# Anderson's bound from overlapping clusters, with boundary terms: 6 electrons in 5 orbitals of the molecule CC=CN

The molecule C₃H₇N (SMILES CC=CN, with its heavy atoms numbered from the left). Bond lengths in Å: C2–C3 1.33; N–H11 1.01. We keep 6 electrons in 5 atom-centred combinations of RHF/6-31G orbitals, and freeze the other 26. They are 1 = sp(N), 2 = sp(N→H11), 3 = s(H11), 4 = p(C2), 5 = p(C3). Only the Coulomb integrals (pp|qq) and the larger exchange integrals (pq|pq) are kept, and the mean field of the others is included in h. Off-diagonal elements of h that are smaller than 40 millihartree are dropped.

H = Σ h_pq E_pq + ½ Σ (pq|rs) (E_pq E_rs − δ_qr E_ps), where E_pq = a†_p↑ a_q↑ + a†_p↓ a_q↓. It is defined by these rounded integrals, in units of 5 millihartree, with h_pq = h_qp and (pq|rs) = (qp|rs) = (rs|pq). Any others are zero.
h11 = −541, h22 = −599, h33 = −408, h44 = −296, h55 = −379, h12 = −11, h13 = −10, h15 = 25, h23 = −87, h25 = −10, h45 = −32
(11|11) = 143, (11|22) = 134, (11|33) = 78, (11|44) = 40, (11|55) = 63, (22|22) = 188, (22|33) = 105, (22|44) = 40, (22|55) = 63, (33|33) = 160, (33|44) = 31, (33|55) = 47, (44|44) = 122, (44|55) = 67, (55|55) = 124
(12|12) = 13

Proved bounds are rounded outwards, and the gaps between them come from the printed numbers. Means, estimates and other approximate numbers below are rounded one at a time, so a list of them can miss its exact total in the last digit, and one that shows as zero may just be small. The bounds and gains that are used to compare choices come from unrounded coefficients, so a proof with rounded ones can differ from them. Choices that are combined are tuned again together, so their gains do not simply add.

The aim is to bound the lowest energy E of 6 electrons from below. If H is a sum of terms H_c on small clusters, and each has the lowest level e_c, then every H_c − e_c is a sum of squares, and E ≥ Σ e_c. Let z1 = E_11 − 1 be the excess of electrons in orbital 1, S1 its spin, T12 = E_12 + E_21 a hop and P12 = (E_12² + E_21²)/2 a pair hop, and so on.

## A trial state

For an upper bound use a Gutzwiller state ψ. Start from the determinant with these molecular orbitals, given as unnormalized combinations of orbitals 1 to 5:
two electrons in each of (50, 0, 1, 6, −6), (0, 50, 40, −2, 3) and (−1, 1, −1, 50, 31)
Expand it in occupations of the original orbitals, and multiply each term by g_p for every doubly occupied p, with g = (0.65, 0.85, 0.8, 0.45, 0.95).
Summing exactly over its determinants gives ⟨z⟩ ≈ (0.92, 0.20, −0.20, 0.09, −0.01) and E ≤ −1849.34.

## Making H short-ranged

Choose a few clusters so that every hop and exchange integral lies in one, preferring those whose couplings are strong and share an orbital: A = {1, 2, 3}, B = {1, 2, 5}, C = {1, 4, 5} and D = {2, 3, 5}. We allow at most four clusters of three orbitals, and stop sooner if an extra one would add little in that respect.
In terms of the z, H has the constant −1561.5, the linear terms −161 z1 − 169.5 z2 − 67 z3 − 57 z4 − 77 z5, and the repulsion ½ Σ J_pq z_p z_q, with J_pq = (pp|qq) − ½ (pq|pq) for p ≠ q and J_pp = (pp|pp). An exchange integral also contributes (pq|pq)(P_pq − 2 S_p·S_q). The repulsion reaches beyond the clusters, so split it into a part that fits inside them and a long-ranged part W(z) that is a sum of squares when the charges add up to zero. The more is kept inside, the less is lost with W. Tuned numerically for clusters that share each term equally, and rounded, the part inside is
43.4 z1² + 18.5 z2² + 24.5 z3² + 56.7 z4² + 10.7 z5² + 28.8 z1 z2 − 3.9 z1 z3 + 24.5 z1 z4 − 25 z2 z3 − 24.8 z2 z5 − 31.7 z3 z5 + 11.5 z4 z5
Exact elimination shows that the rest, W, is nonnegative for charges that add up to zero. So W(z − m) ≥ 0 for m = (0.9, 0.2, −0.2, 0.1, 0), which is near ⟨z⟩ and has the same sum as z. Dropping that square leaves W(z) − W(z − m), which has at most a constant and terms that are linear in z. Since Σ z = 1, we can also take a tuned chemical potential μ = −4.1 from every linear term and put it in the constant, which matters because the number of electrons in a cluster is not fixed. Then
H ≥ −1593.043 − 101.41 z1 − 68.37 z2 + 17.71 z3 − 36.29 z4 − 8.83 z5 + 43.4 z1² + 18.5 z2² + 24.5 z3² + 56.7 z4² + 10.7 z5² + 28.8 z1 z2 − 3.9 z1 z3 + 24.5 z1 z4 − 25 z2 z3 − 24.8 z2 z5 − 31.7 z3 z5 + 11.5 z4 z5 − 11 T12 − 26 S1·S2 + 13 P12 − 10 T13 + 25 T15 − 87 T23 − 10 T25 − 32 T45

## Equal shares

Divide each term about equally among the clusters that contain it:
HA = −33.8 z1 − 22.8 z2 + 8.9 z3 + 14.5 z1² + 6.2 z2² + 12.3 z3² + 14.4 z1 z2 − 5.5 T12 − 13 S1·S2 + 6.5 P12 − 3.9 z1 z3 − 10 T13 − 12.5 z2 z3 − 43.5 T23
HB = −33.8 z1 − 22.8 z2 − 2.9 z5 + 14.5 z1² + 6.2 z2² + 3.6 z5² + 14.4 z1 z2 − 5.5 T12 − 13 S1·S2 + 6.5 P12 + 12.5 T15 − 12.4 z2 z5 − 5 T25
HC = −33.81 z1 − 36.29 z4 − 2.9 z5 + 14.4 z1² + 56.7 z4² + 3.6 z5² + 24.5 z1 z4 + 12.5 T15 + 11.5 z4 z5 − 32 T45
HD = −22.77 z2 + 8.81 z3 − 3.03 z5 + 6.1 z2² + 12.2 z3² + 3.5 z5² − 12.5 z2 z3 − 43.5 T23 − 12.4 z2 z5 − 5 T25 − 31.7 z3 z5

| cluster | lowest level, rounded down, with its three best numbers of electrons |
| --- | --- |
| A | −81.49 with 3 (doublet); −93.45 with 4 (singlet); −56.74 with 5 (doublet) |
| B | −40.42 with 4 (singlet); −40.38 with 5 (doublet); −33.2 with 6 (singlet) |
| C | −52.54 with 3 (doublet); −67.62 with 4 (singlet); −36.01 with 5 (doublet) |
| D | −77.26 with 2 (singlet); −77.29 with 3 (doublet); −73.88 with 4 (singlet) |

So E ≥ −1593.043 − 93.45 − 40.42 − 67.62 − 77.29 = −1871.823.

## Where the clusters disagree

The bound can be low because we dropped a square, or because the separate ground states of the clusters fail to fit together into one state of all the electrons. To fit, they must at least agree about the orbitals that they share. We compare seven types of operator on those orbitals: charges, squared charges, products of charges, hops, spin couplings, pair hops and hops times charges, by which we mean (z_p + z_q) T_pq. Here are the means in those ground states, for up to three operators of each type, on which they differ most.

| operator | in each cluster | in ψ |
| --- | --- | --- |
| z1 | 0.99 in A, 0.31 in B, 0.92 in C | 0.92 |
| z2 | 0.12 in A, 0.71 in B, 0.25 in D | 0.20 |
| z3 | −0.11 in A, −0.25 in D | −0.20 |
| z1² | 0.99 in A, 0.48 in B, 0.92 in C | 0.92 |
| z2² | 0.43 in A, 0.72 in B, 0.46 in D | 0.43 |
| z5² | 0.31 in B, 0.36 in C, 0.01 in D | 0.33 |
| z1 z2 | 0.12 in A, 0.08 in B | 0.18 |
| T12 | −0.18 in A, 0.89 in B | −0.02 |
| S1·S2 | 0.00 in A, −0.04 in B | 0.00 |
| P12 | −0.01 in A, 0.04 in B | 0.00 |
| (z1 + z2) T12 | −0.11 in A, 0.65 in B | −0.01 |
| z1 z5 | −0.25 in B, −0.08 in C | −0.06 |
| T15 | −1.57 in B, −0.58 in C | −0.57 |
| S1·S5 | −0.35 in B, −0.02 in C | −0.02 |
| P15 | 0.24 in B, 0.02 in C | 0.02 |
| (z1 + z5) T15 | −0.23 in B, −0.35 in C | −0.36 |
| z2 z5 | −0.08 in B, 0.00 in D | 0.00 |
| T25 | 0.97 in B, 0.16 in D | 0.17 |
| S2·S5 | −0.17 in B, 0.00 in D | 0.00 |
| P25 | 0.06 in B, 0.00 in D | 0.00 |
| (z2 + z5) T25 | 0.32 in B, 0.03 in D | 0.03 |

Adding x times an operator to one cluster and taking it from another leaves the sum unchanged. To first order it raises the bound by x times the difference of the means, so it should be added where its mean is larger. But that holds only until another level of a cluster becomes its lowest, which can be almost at once, as tuning μ tends to leave two levels nearly tied. So the means are only a guide. Even operators that aren't in H can be moved.

Here is the bound when some types of operator may be moved in the best way, with μ and the split of the repulsion tuned again each time (computed, not proved). With exactly equal shares it is about −1871.71, and all the types together would give about −1850.22. To find which of them matter, add them one at a time, best first. Stop at four, or once all the rest would gain less than 1 millihartree or 8% of the remaining gap to the upper bound. Besides rounding, two things can make a proof fall short of these bounds: its tuning favours small coefficients, and leaves W a safety margin.

Alone: charges, −1860.74; squared charges, −1861.71; products of charges, −1869.63; hops, −1858.58; spin couplings, −1864.29; pair hops, −1869.64; hops times charges, −1865.80. Take the hops.

Adding next: charges, −1853.34; squared charges, −1853.27; products of charges, −1855.62; spin couplings, −1857.67; pair hops, −1858.15; hops times charges, −1858.17. Take the squared charges.

Adding next: charges, −1850.92; products of charges, −1851.72; spin couplings, −1853.21; pair hops, −1852.91; hops times charges, −1853.01. Take the charges.

Adding next: products of charges, −1850.60; spin couplings, −1850.61; pair hops, −1850.78; hops times charges, −1850.65. Take the products of charges.

## A second bound

Tuned again for that choice, and rounded, the part inside is
16.8 z1² + 42.8 z2² + 37.8 z3² + 72.1 z4² + 8.3 z5² + 21.6 z1 z2 − 18.9 z1 z3 − 3.5 z1 z4 − 45.3 z1 z5 + 11.6 z2 z3 − 41.8 z2 z5 − 48.8 z3 z5 + 24.7 z4 z5
Exact elimination shows that the new W is also nonnegative for charges that add up to zero. With the same m, and μ = 25.4,
H ≥ −1586.011 − 81.79 z1 − 93.79 z2 − 0.29 z3 − 43.67 z4 + 1.1 z5 + 16.8 z1² + 42.8 z2² + 37.8 z3² + 72.1 z4² + 8.3 z5² + 21.6 z1 z2 − 18.9 z1 z3 − 3.5 z1 z4 − 45.3 z1 z5 + 11.6 z2 z3 − 41.8 z2 z5 − 48.8 z3 z5 + 24.7 z4 z5 − 11 T12 − 26 S1·S2 + 13 P12 − 10 T13 + 25 T15 − 87 T23 − 10 T25 − 32 T45

Letting the hops, squared charges, charges and products of charges move, and rounding, gives
HA = −20.3 z1 − 53.8 z2 − 0.1 z3 + 7.6 z1² + 7.4 z2² + 18.9 z3² + 10.8 z1 z2 − 11.6 T12 − 13 S1·S2 + 6.5 P12 − 18.9 z1 z3 − 10 T13 − 6.2 z2 z3 − 41.1 T23
HB = −51.1 z1 − 10.3 z2 + 0.4 z5 + 7.6 z1² + 0.4 z2² + 0.5 z5² + 10.8 z1 z2 + 0.6 T12 − 13 S1·S2 + 6.5 P12 − 3.9 z1 z5 + 12.5 T15 − 1.3 z2 z5 − 0.4 T25
HC = −10.39 z1 − 43.67 z4 + 2.5 z5 + 1.6 z1² + 72.1 z4² + 6.8 z5² − 3.5 z1 z4 − 41.4 z1 z5 + 12.5 T15 + 24.7 z4 z5 − 32 T45
HD = −29.69 z2 − 0.19 z3 − 1.8 z5 + 35 z2² + 18.9 z3² + z5² + 17.8 z2 z3 − 45.9 T23 − 40.5 z2 z5 − 9.6 T25 − 48.8 z3 z5

| cluster | lowest level, rounded down, with its three best numbers of electrons |
| --- | --- |
| A | −82.64 with 3 (doublet); −82.68 with 4 (singlet); −75.42 with 5 (doublet) |
| B | −47.07 with 2 (singlet); −47.03 with 3 (doublet); −47.02 with 4 (triplet) |
| C | −55.6 with 2 (singlet); −55.54 with 4 (singlet); −55.47 with 5 (doublet) |
| D | −79.53 with 3 (doublet); −79.67 with 4 (singlet); −79.78 with 5 (doublet) |

So E ≥ −1586.011 − 82.68 − 47.07 − 55.6 − 79.78 = −1851.141.

The lower bound is at most 1.81 below the upper bound. Evaluating each nonnegative part in ψ shows where that slack lies.

| part | slack |
| --- | --- |
| the dropped square W(z − m) | 0.09 |
| cluster A, above its lowest level | 0.44 |
| cluster B, above its lowest level | 0.45 |
| cluster C, above its lowest level | 0.27 |
| cluster D, above its lowest level | 0.53 |
| rounding of the total and of the rows above | 0.03 |

## Result

So, rounding outwards, −1851.15 ≤ E ≤ −1849.34 is proved for this Hamiltonian. The window is 1.81 wide (about 9.1 millihartree). Diagonalizing in floating point gives E ≈ −1849.65, which isn't part of the proof.

# The same method for 6 electrons in 5 orbitals of the molecule CC=CN with its N–H10 and N–H11 bonds stretched to 1.40 Å

The molecule C₃H₇N (SMILES CC=CN, with its heavy atoms numbered from the left), with its N–H10 and N–H11 bonds stretched from 1.01 to 1.40 Å. Bond lengths in Å: C2–C3 1.33. We keep 6 electrons in 5 atom-centred combinations of RHF/6-31G orbitals, and freeze the other 26. They are 1 = sp(N), 2 = sp(N→H11), 3 = s(H11), 4 = p(C2), 5 = p(C3). Only the Coulomb integrals (pp|qq) and the larger exchange integrals (pq|pq) are kept, and the mean field of the others is included in h. Off-diagonal elements of h that are smaller than 40 millihartree are dropped.

H = Σ h_pq E_pq + ½ Σ (pq|rs) (E_pq E_rs − δ_qr E_ps), where E_pq = a†_p↑ a_q↑ + a†_p↓ a_q↓. It is defined by these rounded integrals, in units of 5 millihartree, with h_pq = h_qp and (pq|rs) = (qp|rs) = (rs|pq). Any others are zero.
h11 = −546, h22 = −552, h33 = −374, h44 = −293, h55 = −373, h12 = −18, h13 = −17, h15 = 23, h23 = −46, h25 = −14, h45 = −32
(11|11) = 156, (11|22) = 128, (11|33) = 65, (11|44) = 40, (11|55) = 61, (22|22) = 165, (22|33) = 83, (22|44) = 41, (22|55) = 63, (33|33) = 144, (33|44) = 29, (33|55) = 43, (44|44) = 122, (44|55) = 67, (55|55) = 124
(12|12) = 12

The aim is to bound the lowest energy E of 6 electrons from below.

## A trial state

For an upper bound use a Gutzwiller state ψ. Start from the determinant with these molecular orbitals, given as unnormalized combinations of orbitals 1 to 5:
two electrons in each of (10, 0, 0, 1, −1), (0, 10, 10, −1, 1) and (0, 0, −1, 10, 7)
Expand it in occupations of the original orbitals, and multiply each term by g_p for every doubly occupied p, with g = (0.6, 0.8, 0.6, 0.5, 0.9).
Summing exactly over its determinants gives ⟨z⟩ ≈ (0.93, 0.09, −0.10, 0.06, 0.02) and E ≤ −1739.50.

## Making H short-ranged

Choose a few clusters so that every hop and exchange integral lies in one, preferring those whose couplings are strong and share an orbital: A = {1, 2, 3}, B = {1, 2, 5}, C = {1, 4, 5} and D = {2, 3, 5}. We allow at most four clusters of three orbitals, and stop sooner if an extra one would add little in that respect.
In terms of the z, H has the constant −1524, the linear terms −180 z1 − 160.5 z2 − 82 z3 − 55 z4 − 77 z5, and the repulsion ½ Σ J_pq z_p z_q, with J_pq = (pp|qq) − ½ (pq|pq) for p ≠ q and J_pp = (pp|pp). An exchange integral also contributes (pq|pq)(P_pq − 2 S_p·S_q). The repulsion reaches beyond the clusters, so split it into a part that fits inside them and a long-ranged part W(z) that is a sum of squares when the charges add up to zero. Tuned numerically for clusters that share each term equally, and rounded, the part inside is
36.2 z1² + 27.9 z2² + 41.7 z3² + 47 z4² + 13.4 z5² + 26.4 z1 z2 − 6.7 z1 z3 + 3.5 z1 z4 − 15.1 z1 z5 − 18.7 z2 z5 − 25 z3 z5 + 4.9 z4 z5
Exact elimination shows that the rest, W, is nonnegative for charges that add up to zero. So W(z − m) ≥ 0 for m = (0.9, 0.1, −0.1, 0.1, 0), which is near ⟨z⟩ and has the same sum as z. Dropping that square leaves W(z) − W(z − m), which has at most a constant and terms that are linear in z. Since Σ z = 1, we can also take a tuned chemical potential μ = −0.8 from every linear term and put it in the constant, which matters because the number of electrons in a cluster is not fixed. Then
H ≥ −1564.373 − 97.92 z1 − 66.94 z2 − 11.53 z3 − 17.35 z4 − 0.13 z5 + 36.2 z1² + 27.9 z2² + 41.7 z3² + 47 z4² + 13.4 z5² + 26.4 z1 z2 − 6.7 z1 z3 + 3.5 z1 z4 − 15.1 z1 z5 − 18.7 z2 z5 − 25 z3 z5 + 4.9 z4 z5 − 18 T12 − 24 S1·S2 + 12 P12 − 17 T13 + 23 T15 − 46 T23 − 14 T25 − 32 T45

## Equal shares

Divide each term about equally among the clusters that contain it:
HA = −32.6 z1 − 22.3 z2 − 5.8 z3 + 12.1 z1² + 9.3 z2² + 20.9 z3² + 13.2 z1 z2 − 9 T12 − 12 S1·S2 + 6 P12 − 6.7 z1 z3 − 17 T13 − 23 T23
HB = −32.6 z1 − 22.3 z2 + 12.1 z1² + 9.3 z2² + 4.5 z5² + 13.2 z1 z2 − 9 T12 − 12 S1·S2 + 6 P12 − 7.5 z1 z5 + 11.5 T15 − 9.3 z2 z5 − 7 T25
HC = −32.72 z1 − 17.35 z4 + 12 z1² + 47 z4² + 4.5 z5² + 3.5 z1 z4 − 7.6 z1 z5 + 11.5 T15 + 4.9 z4 z5 − 32 T45
HD = −22.34 z2 − 5.73 z3 − 0.13 z5 + 9.3 z2² + 20.8 z3² + 4.4 z5² − 23 T23 − 9.4 z2 z5 − 7 T25 − 25 z3 z5

| cluster | lowest level, rounded down, with its three best numbers of electrons |
| --- | --- |
| A | −48.74 with 3 (doublet); −55.52 with 4 (singlet); −41.01 with 5 (doublet) |
| B | −42.27 with 4 (singlet); −38.88 with 5 (doublet); −32.6 with 6 (singlet) |
| C | −49.71 with 3 (doublet); −68.43 with 4 (singlet); −42.89 with 5 (doublet) |
| D | −36.14 with 2 (singlet); −36.15 with 3 (doublet); −36.24 with 5 (doublet) |

So E ≥ −1564.373 − 55.52 − 42.27 − 68.43 − 36.24 = −1766.833.

## Where the clusters disagree

The bound can be low because we dropped a square, or because the separate ground states of the clusters fail to fit together into one state of all the electrons. Here are the means in those ground states, for up to three operators of each type, on which they differ most.

| operator | in each cluster | in ψ |
| --- | --- | --- |
| z1 | 0.95 in A, 0.53 in B, 0.95 in C | 0.93 |
| z2 | 0.06 in A, 0.44 in B, 0.62 in D | 0.09 |
| z5 | 0.02 in B, −0.03 in C, 0.99 in D | 0.02 |
| z1² | 0.95 in A, 0.60 in B, 0.95 in C | 0.93 |
| z2² | 0.35 in A, 0.52 in B, 0.62 in D | 0.34 |
| z5² | 0.28 in B, 0.35 in C, 0.99 in D | 0.34 |
| T12 | −0.41 in A, 1.02 in B | 0.05 |
| (z1 + z2) T12 | −0.24 in A, 0.72 in B | 0.02 |
| z1 z5 | −0.13 in B, −0.06 in C | −0.02 |
| S1·S5 | −0.24 in B, −0.01 in C | −0.02 |
| P15 | 0.13 in B, 0.01 in C | 0.01 |
| z2 z3 | −0.33 in A, 0.01 in D | −0.33 |
| T23 | 1.86 in A, 0.96 in D | 1.85 |
| S2·S3 | −0.47 in A, 0.00 in D | −0.49 |
| P23 | 0.33 in A, 0.00 in D | 0.31 |
| (z2 + z3) T23 | 0.05 in A, 0.96 in D | −0.01 |
| z2 z5 | −0.13 in B, 0.61 in D | −0.01 |
| T25 | 1.30 in B, 0.14 in D | 0.30 |
| S2·S5 | −0.30 in B, 0.00 in D | −0.01 |
| P25 | 0.14 in B, 0.00 in D | 0.01 |
| (z2 + z5) T25 | 0.32 in B, 0.14 in D | 0.02 |

Here is the bound when some types of operator may be moved in the best way, with μ and the split of the repulsion tuned again each time (computed, not proved). With exactly equal shares it is about −1766.63, and all the types together would give about −1742.58.

Alone: charges, −1758.68; squared charges, −1759.47; products of charges, −1765.83; hops, −1751.99; spin couplings, −1758.60; pair hops, −1764.27; hops times charges, −1756.51. Take the hops.

Adding next: charges, −1748.92; squared charges, −1747.06; products of charges, −1750.01; spin couplings, −1750.90; pair hops, −1751.24; hops times charges, −1750.92. Take the squared charges.

Adding next: charges, −1745.08; products of charges, −1746.01; spin couplings, −1746.50; pair hops, −1746.40; hops times charges, −1745.72. Take the charges.

Adding next: products of charges, −1743.74; spin couplings, −1744.34; pair hops, −1744.74; hops times charges, −1744.01. Take the products of charges.

## A second bound

Tuned again for that choice, and rounded, the part inside is
20.2 z1² + 40.3 z2² + 41.8 z3² + 62.1 z4² + 11.7 z5² + 22.1 z1 z2 − 22.9 z1 z3 − 16.6 z1 z4 − 47 z1 z5 + 10.7 z2 z3 − 29.4 z2 z5 − 37.4 z3 z5 + 17.9 z4 z5
Exact elimination shows that the new W is also nonnegative for charges that add up to zero. With the same m, and μ = −1.6,
H ≥ −1578.702 − 67.5 z1 − 63.68 z2 + 2.8 z3 − 1.48 z4 + 27.91 z5 + 20.2 z1² + 40.3 z2² + 41.8 z3² + 62.1 z4² + 11.7 z5² + 22.1 z1 z2 − 22.9 z1 z3 − 16.6 z1 z4 − 47 z1 z5 + 10.7 z2 z3 − 29.4 z2 z5 − 37.4 z3 z5 + 17.9 z4 z5 − 18 T12 − 24 S1·S2 + 12 P12 − 17 T13 + 23 T15 − 46 T23 − 14 T25 − 32 T45

Letting the hops, squared charges, charges and products of charges move, and rounding, gives
HA = −30.9 z1 − 38.6 z2 + 6.9 z3 + 7.1 z1² + 9.2 z2² + 11.5 z3² + 11.1 z1 z2 − 17.7 T12 − 12 S1·S2 + 6 P12 − 22.9 z1 z3 − 17 T13 − 14.7 z2 z3 − 25.9 T23
HB = −25.7 z1 − 10.8 z2 + 2.1 z5 + 4 z1² + 1.1 z2² + 0.5 z5² + 11 z1 z2 − 0.3 T12 − 12 S1·S2 + 6 P12 − 3.6 z1 z5 + 5.3 T15 − 1.2 z2 z5 − 0.3 T25
HC = −10.9 z1 − 1.48 z4 + 25.8 z5 + 9.1 z1² + 62.1 z4² + 8.2 z5² − 16.6 z1 z4 − 43.4 z1 z5 + 17.7 T15 + 17.9 z4 z5 − 32 T45
HD = −14.28 z2 − 4.1 z3 + 0.01 z5 + 30 z2² + 30.3 z3² + 3 z5² + 25.4 z2 z3 − 20.1 T23 − 28.2 z2 z5 − 13.7 T25 − 37.4 z3 z5

| cluster | lowest level, rounded down, with its three best numbers of electrons |
| --- | --- |
| A | −62.31 with 3 (doublet); −62.28 with 4 (singlet); −62.29 with 5 (doublet) |
| B | −22.95 with 3 (doublet); −22.97 with 4 (singlet); −22.97 with 5 (doublet) |
| C | −49.97 with 1 (doublet); −49.99 with 3 (doublet); −49.93 with 4 (singlet) |
| D | −30.03 with 2 (singlet); −29.96 with 3 (doublet); −29.92 with 4 (singlet) |

So E ≥ −1578.702 − 62.31 − 22.97 − 49.99 − 30.03 = −1744.002.

The lower bound is at most 4.51 below the upper bound.

| part | slack |
| --- | --- |
| the dropped square W(z − m) | 0.07 |
| cluster A, above its lowest level | 1.42 |
| cluster B, above its lowest level | 0.55 |
| cluster C, above its lowest level | 0.93 |
| cluster D, above its lowest level | 1.54 |

## Result

So, rounding outwards, −1744.01 ≤ E ≤ −1739.50 is proved for this Hamiltonian. The window is 4.51 wide (about 23 millihartree). Diagonalizing in floating point gives E ≈ −1740.21, which isn't part of the proof.

# The same method for 6 electrons in 5 orbitals of the molecule CC=CN with its N–H10 and N–H11 bonds stretched to 2.00 Å

The molecule C₃H₇N (SMILES CC=CN, with its heavy atoms numbered from the left), with its N–H10 and N–H11 bonds stretched from 1.01 to 2.00 Å. Bond lengths in Å: C2–C3 1.33. We keep 6 electrons in 5 atom-centred combinations of RHF/6-31G orbitals, and freeze the other 26. They are 1 = sp(N), 2 = p(N→H11), 3 = s(H11), 4 = p(C2), 5 = p(C3). Only the Coulomb integrals (pp|qq) and the larger exchange integrals (pq|pq) are kept, and the mean field of the others is included in h. Off-diagonal elements of h that are smaller than 40 millihartree are dropped.

H = Σ h_pq E_pq + ½ Σ (pq|rs) (E_pq E_rs − δ_qr E_ps), where E_pq = a†_p↑ a_q↑ + a†_p↓ a_q↓. It is defined by these rounded integrals, in units of 5 millihartree, with h_pq = h_qp and (pq|rs) = (qp|rs) = (rs|pq). Any others are zero.
h11 = −570, h22 = −512, h33 = −321, h44 = −287, h55 = −364, h12 = −11, h13 = −14, h15 = 16, h23 = −17, h25 = −21, h45 = −33
(11|11) = 160, (11|22) = 130, (11|33) = 53, (11|44) = 40, (11|55) = 58, (22|22) = 144, (22|33) = 58, (22|44) = 43, (22|55) = 64, (33|33) = 128, (33|44) = 26, (33|55) = 36, (44|44) = 121, (44|55) = 66, (55|55) = 122
(12|12) = 19

The aim is to bound the lowest energy E of 6 electrons from below.

## A trial state

For an upper bound use a Gutzwiller state ψ. Start from the determinant with these molecular orbitals, given as unnormalized combinations of orbitals 1 to 5:
two electrons in each of (50, 1, 1, 3, −2), (0, 26, 50, −1, 6) and (−1, 10, −10, 50, 40)
Expand it in occupations of the original orbitals, and multiply each term by g_p for every doubly occupied p, with g = (0.7, 0.75, 0.2, 0.5, 0.9).
Summing exactly over its determinants gives ⟨z⟩ ≈ (0.99, 0.00, 0.01, −0.03, 0.03) and E ≤ −1692.27.

## Making H short-ranged

Choose a few clusters so that every hop and exchange integral lies in one, preferring those whose couplings are strong and share an orbital: A = {1, 2, 3}, B = {1, 2, 5}, C = {1, 4, 5} and D = {2, 4, 5}. We allow at most four clusters of three orbitals, and stop sooner if an extra one would add little in that respect.
In terms of the z, H has the constant −1489.5, the linear terms −218.5 z1 − 154.5 z2 − 84 z3 − 51.5 z4 − 79 z5, and the repulsion ½ Σ J_pq z_p z_q, with J_pq = (pp|qq) − ½ (pq|pq) for p ≠ q and J_pp = (pp|pp). An exchange integral also contributes (pq|pq)(P_pq − 2 S_p·S_q). The repulsion reaches beyond the clusters, so split it into a part that fits inside them and a long-ranged part W(z) that is a sum of squares when the charges add up to zero. Tuned numerically for clusters that share each term equally, and rounded, the part inside is
29.1 z1² + 15.3 z2² + 51 z3² + 47.4 z4² + 37.4 z5² + 15.1 z1 z2 − 4 z1 z3 − 15.8 z1 z4 − 12.8 z1 z5 − 10.2 z2 z3 − 24.7 z2 z4 − 15.9 z2 z5 + 30.3 z4 z5
Exact elimination shows that the rest, W, is nonnegative for charges that add up to zero. So W(z − m) ≥ 0 for m = (1, 0, 0, 0, 0), which is near ⟨z⟩ and has the same sum as z. Dropping that square leaves W(z) − W(z − m), which has at most a constant and terms that are linear in z. Since Σ z = 1, we can also take a tuned chemical potential μ = −31.1 from every linear term and put it in the constant, which matters because the number of electrons in a cluster is not fixed. Then
H ≥ −1571.5 − 85.6 z1 − 18 z2 + 4.1 z3 + 35.4 z4 + 22.9 z5 + 29.1 z1² + 15.3 z2² + 51 z3² + 47.4 z4² + 37.4 z5² + 15.1 z1 z2 − 4 z1 z3 − 15.8 z1 z4 − 12.8 z1 z5 − 10.2 z2 z3 − 24.7 z2 z4 − 15.9 z2 z5 + 30.3 z4 z5 − 11 T12 − 38 S1·S2 + 19 P12 − 14 T13 + 16 T15 − 17 T23 − 21 T25 − 33 T45

## Equal shares

Divide each term about equally among the clusters that contain it:
HA = −28.5 z1 − 6 z2 + 4.1 z3 + 9.7 z1² + 5.1 z2² + 51 z3² + 7.5 z1 z2 − 5.5 T12 − 19 S1·S2 + 9.5 P12 − 4 z1 z3 − 14 T13 − 10.2 z2 z3 − 17 T23
HB = −28.5 z1 − 6 z2 + 7.6 z5 + 9.7 z1² + 5.1 z2² + 12.5 z5² + 7.6 z1 z2 − 5.5 T12 − 19 S1·S2 + 9.5 P12 − 6.4 z1 z5 + 8 T15 − 8 z2 z5 − 10.5 T25
HC = −28.6 z1 + 17.7 z4 + 7.6 z5 + 9.7 z1² + 23.7 z4² + 12.5 z5² − 15.8 z1 z4 − 6.4 z1 z5 + 8 T15 + 15.2 z4 z5 − 16.5 T45
HD = −6 z2 + 17.7 z4 + 7.7 z5 + 5.1 z2² + 23.7 z4² + 12.4 z5² − 24.7 z2 z4 − 7.9 z2 z5 − 10.5 T25 + 15.1 z4 z5 − 16.5 T45

| cluster | lowest level, rounded down, with its three best numbers of electrons |
| --- | --- |
| A | −31.54 with 3 (doublet); −34.46 with 4 (singlet); −20.07 with 5 (doublet) |
| B | −28.38 with 3 (doublet); −35.23 with 4 (singlet); −22.47 with 5 (doublet) |
| C | −29.99 with 3 (doublet); −44.19 with 4 (singlet); −17.02 with 5 (doublet) |
| D | −28.5 with 2 (singlet); −28.45 with 3 (doublet); −28.48 with 4 (singlet) |

So E ≥ −1571.5 − 34.46 − 35.23 − 44.19 − 28.5 = −1713.88.

## Where the clusters disagree

The bound can be low because we dropped a square, or because the separate ground states of the clusters fail to fit together into one state of all the electrons. Here are the means in those ground states, for up to three operators of each type, on which they differ most.

| operator | in each cluster | in ψ |
| --- | --- | --- |
| z2 | 0.01 in A, 0.13 in B, −0.61 in D | 0.00 |
| z4 | 0.01 in C, −0.53 in D | −0.03 |
| z5 | 0.00 in B, 0.01 in C, 0.14 in D | 0.03 |
| z2² | 0.15 in A, 0.33 in B, 0.62 in D | 0.18 |
| z4² | 0.35 in C, 0.57 in D | 0.31 |
| z5² | 0.26 in B, 0.35 in C, 0.51 in D | 0.34 |
| z1 z2 | 0.01 in A, 0.03 in B | 0.00 |
| T12 | −0.19 in A, 0.66 in B | 0.05 |
| (z1 + z2) T12 | −0.11 in A, 0.50 in B | 0.02 |
| z1 z5 | −0.03 in B, −0.01 in C | 0.02 |
| S1·S5 | −0.07 in B, 0.00 in C | 0.00 |
| z2 z5 | −0.23 in B, −0.31 in D | −0.04 |
| T25 | 1.64 in B, 1.28 in D | 0.57 |
| S2·S5 | −0.48 in B, −0.17 in D | −0.05 |
| P25 | 0.23 in B, 0.09 in D | 0.04 |
| (z2 + z5) T25 | 0.11 in B, −0.42 in D | 0.02 |
| T45 | 1.88 in C, 1.42 in D | 1.76 |
| S4·S5 | −0.48 in C, −0.20 in D | −0.47 |
| P45 | 0.34 in C, 0.16 in D | 0.28 |
| (z4 + z5) T45 | 0.02 in C, −0.37 in D | 0.00 |

Here is the bound when some types of operator may be moved in the best way, with μ and the split of the repulsion tuned again each time (computed, not proved). With exactly equal shares it is about −1713.75, and all the types together would give about −1696.34.

Alone: charges, −1709.75; squared charges, −1709.35; products of charges, −1713.47; hops, −1705.80; spin couplings, −1706.01; pair hops, −1711.86; hops times charges, −1710.34. Take the hops.

Adding next: charges, −1703.43; squared charges, −1699.45; products of charges, −1703.35; spin couplings, −1702.10; pair hops, −1704.52; hops times charges, −1704.28. Take the squared charges.

Adding next: charges, −1697.97; products of charges, −1698.17; spin couplings, −1698.94; pair hops, −1699.08; hops times charges, −1698.86. Take the charges.

Adding next: products of charges, −1696.93; spin couplings, −1697.74; pair hops, −1697.82; hops times charges, −1697.37. Take the products of charges.

## A second bound

Tuned again for that choice, and rounded, the part inside is
33.8 z1² + 4.4 z2² + 53.6 z3² + 44.8 z4² + 35.3 z5² + 6.8 z1 z2 − 3.4 z1 z3 − 21.8 z1 z4 − 13.8 z1 z5 − 19.9 z2 z3 − 40.2 z2 z4 − 29.2 z2 z5 + 24.7 z4 z5
Exact elimination shows that the new W is also nonnegative for charges that add up to zero. With the same m, and μ = −25,
H ≥ −1560.7 − 101.1 z1 − 15.8 z2 − 2.6 z3 + 35.3 z4 + 17.8 z5 + 33.8 z1² + 4.4 z2² + 53.6 z3² + 44.8 z4² + 35.3 z5² + 6.8 z1 z2 − 3.4 z1 z3 − 21.8 z1 z4 − 13.8 z1 z5 − 19.9 z2 z3 − 40.2 z2 z4 − 29.2 z2 z5 + 24.7 z4 z5 − 11 T12 − 38 S1·S2 + 19 P12 − 14 T13 + 16 T15 − 17 T23 − 21 T25 − 33 T45

Letting the hops, squared charges, charges and products of charges move, and rounding, gives
HA = −33.7 z1 − 0.7 z2 − 2.6 z3 + 21 z1² − 1.6 z2² + 53.6 z3² − 5.9 z1 z2 − 9.8 T12 − 19 S1·S2 + 9.5 P12 − 3.4 z1 z3 − 14 T13 − 19.9 z2 z3 − 17 T23
HB = −36.8 z1 − 12.5 z2 − 0.8 z5 + 8 z1² + 1.7 z2² + 0.2 z5² + 12.7 z1 z2 − 1.2 T12 − 19 S1·S2 + 9.5 P12 − 0.4 z1 z5 + 5.8 T15 − 0.6 z2 z5 − 0.2 T25
HC = −30.6 z1 + 24 z4 + 13.6 z5 + 4.8 z1² + 7.8 z4² + 5.4 z5² − 21.8 z1 z4 − 13.4 z1 z5 + 10.2 T15 + 12.7 z4 z5 − 0.5 T45
HD = −2.6 z2 + 11.3 z4 + 5 z5 + 4.3 z2² + 37 z4² + 29.7 z5² − 40.2 z2 z4 − 28.6 z2 z5 − 20.8 T25 + 12 z4 z5 − 32.5 T45

| cluster | lowest level, rounded down, with its three best numbers of electrons |
| --- | --- |
| A | −27.79 with 3 (doublet); −27.85 with 4 (singlet); −27.85 with 5 (doublet) |
| B | −30.2 with 3 (doublet); −30.23 with 4 (triplet); −30.13 with 5 (doublet) |
| C | −28.66 with 2 (singlet); −28.61 with 3 (doublet); −28.65 with 4 (singlet) |
| D | −49.68 with 2 (singlet); −49.65 with 3 (doublet); −49.67 with 4 (singlet) |

So E ≥ −1560.7 − 27.85 − 30.23 − 28.66 − 49.68 = −1697.12.

The lower bound is at most 4.85 below the upper bound.

| part | slack |
| --- | --- |
| the dropped square W(z − m) | 0.05 |
| cluster A, above its lowest level | 1.92 |
| cluster B, above its lowest level | 0.69 |
| cluster C, above its lowest level | 0.82 |
| cluster D, above its lowest level | 1.37 |

## Result

So −1697.12 ≤ E ≤ −1692.27 is proved for this Hamiltonian. The window is 4.85 wide (about 24 millihartree). Diagonalizing in floating point gives E ≈ −1693.94, which isn't part of the proof.